Magnetization steps of spins 1 on a trivalent cage of 2 triangles, 6 pentagons and 3 hexagons

All 18 sites have spin s = 1. H = Σ J Sᵢ·Sⱼ over 27 bonds:
J = 1 on the path 1–2–…–18, 1–6, 1–14, 2–9, 3–5, 4–8, 7–12, 10–15, 11–18, 13–17, 16–18
Bound the lowest energy E(S) of each total spin. With M the total Sᶻ, which M are provably the ground state's in H − hM?

Bounds on E(S) are rounded outwards (lower ones down, upper ones up), and the largest ε is rounded up. Gaps come from the printed bounds.

The polarized state has E(18) = 27×1 = 27. A magnon Σ uᵢS⁻ᵢ lowers this by ε if εuᵢ = Σⱼ J sⱼ(uᵢ − uⱼ). Here Σⱼ J sⱼ is 3 on every site, which leads to ε(ε − 2)³(ε − 3)²(ε − 4)²(ε − 5)²(ε² − 6ε + 2)(ε² − 6ε + 6)³ = 0. The largest ε is the top root of ε² − 6ε + 2, just under 5.6458. With each spin split into 2s spins 1/2, magnons are bosons whose hard cores and SᶻSᶻ repulsion (J > 0) only raise the energy, so E(18 − k) ≥ 27 − 5.6458k, and ε is the saturation field.

For S = 6, split H − 3M into solvable pieces and their symmetry images, whose minima add up to a lower bound. S(A) sums the spins on the sites A, and a ⊗ b → c gives the sizes of two spins and of their sum. M′ is a piece's own M:
  S₁·S₂ − M′ is least at 1 ⊗ 1 → 0: −2 − 1×0 = −2 [12 images]
  S₁·S₁₄ − M′ is least at 1 ⊗ 1 → 0: −2 − 1×0 = −2; likewise S₇·S₁₂ and S₉·S₁₀
  S₂·S₃ − M′ is least at 1 ⊗ 1 → 0: −2 − 1×0 = −2; likewise S₄·S₈, S₅·S₆, S₁₁·S₁₈, S₁₃·S₁₇ and S₁₅·S₁₆
  0.5 S(3,4,5)² − 2M′ is least at spin 1: 0.5×2 − 2×1 = −1; likewise S(16,17,18)²
The pieces' fields total 3×1 = 3 on 1, 2, 6…15; 2 + 1 = 3 on 3, 4, 5, 16, 17, 18. Subtract the squares' s(s+1) terms, 6. The sum is −12×2 − 3×2 − 6×2 − 2×1 − 6 = −50, so at M = S, E(S) ≥ −50 + 3S.

A moment bound minimizes ⟨H⟩ requiring only ⟨O†O⟩ ≥ 0 for spin polynomials O of a given degree, and that S² acts as S(S+1) in the moments used. From degree 2 it also uses two facts about a sector's lowest state: ⟨[H, Sᵢ·Sⱼ×Sₖ]⟩ = 0, and ⟨[O, [H, O]]⟩ ≥ 0 for O = Σ c Sᵢ·Sⱼ. At S = 6 the sizes are 21 (<0.1 s) and 1116 (4 s) moments. Certified bounds on E(S), with the pieces retuned for each S:
S | multiplets | magnons ≥ | pieces ≥ | degree 1 ≥ | degree 2 ≥ | trial ≤
17 | 17 | 21.354 | 21.000 | 3.198 | 21.038 | 21.355
16 | 153 | 15.708 | 15.000 | −1.704 | 15.480 | 16.004
15 | 951 | 10.062 | 9.000 | −6.318 | 10.283 | 11.003
14 | 4539 | 4.416 | 3.000 | −10.644 | 5.416 | 6.374
13 | 17,595 | −1.229 | −3.000 | −14.681 | 0.867 | 2.110
12 | 57,324 | −6.875 | −9.000 | −18.430 | −3.367 | −1.834
11 | 160,548 | −12.521 | −14.000 | −21.890 | −7.288 | −5.650
10 | 392,598 | −18.167 | −19.000 | −25.062 | −10.895 | −9.203
9 | 847,382 | −23.813 | −23.000 | −27.945 | −14.184 | −12.389
8 | 1,626,322 | −29.458 | −26.000 | −30.540 | −17.153 | −15.308
7 | 2,787,966 | −35.104 | −29.000 | −32.846 | −19.797 | −18.082
6 | 4,276,350 | −40.750 | −32.000 | −34.864 | −22.106 | −20.499
5 | 5,860,206 | −46.396 | −33.667 | −36.593 | −24.075 | −22.499
4 | 7,131,024 | −52.042 | −34.667 | −38.035 | −25.694 | −24.236
3 | 7,596,144 | −57.687 | −35.000 | −39.188 | −26.964 | −25.653
2 | 6,857,307 | −63.333 | −35.334 | −40.052 | −27.888 | −26.655
1 | 4,805,595 | −68.979 | −35.667 | −40.629 | −28.478 | −27.250
0 | 1,730,787 | −74.625 | −36.000 | −40.917 | −28.754 | −27.498

Relative to the spectrum's width, about 27 + 27.498 = 54.498, the worst gaps to the trial energies are 86% for magnons (at S = 0), 21% for pieces (at S = 6), 33% for degree 1 (at S = 17) and 3.4% for degree 2 (at S = 8).

M = S is lowest wherever its trial energy − hS is below the lower bound − hS′ of every other spin S′. That proves no step below saturation.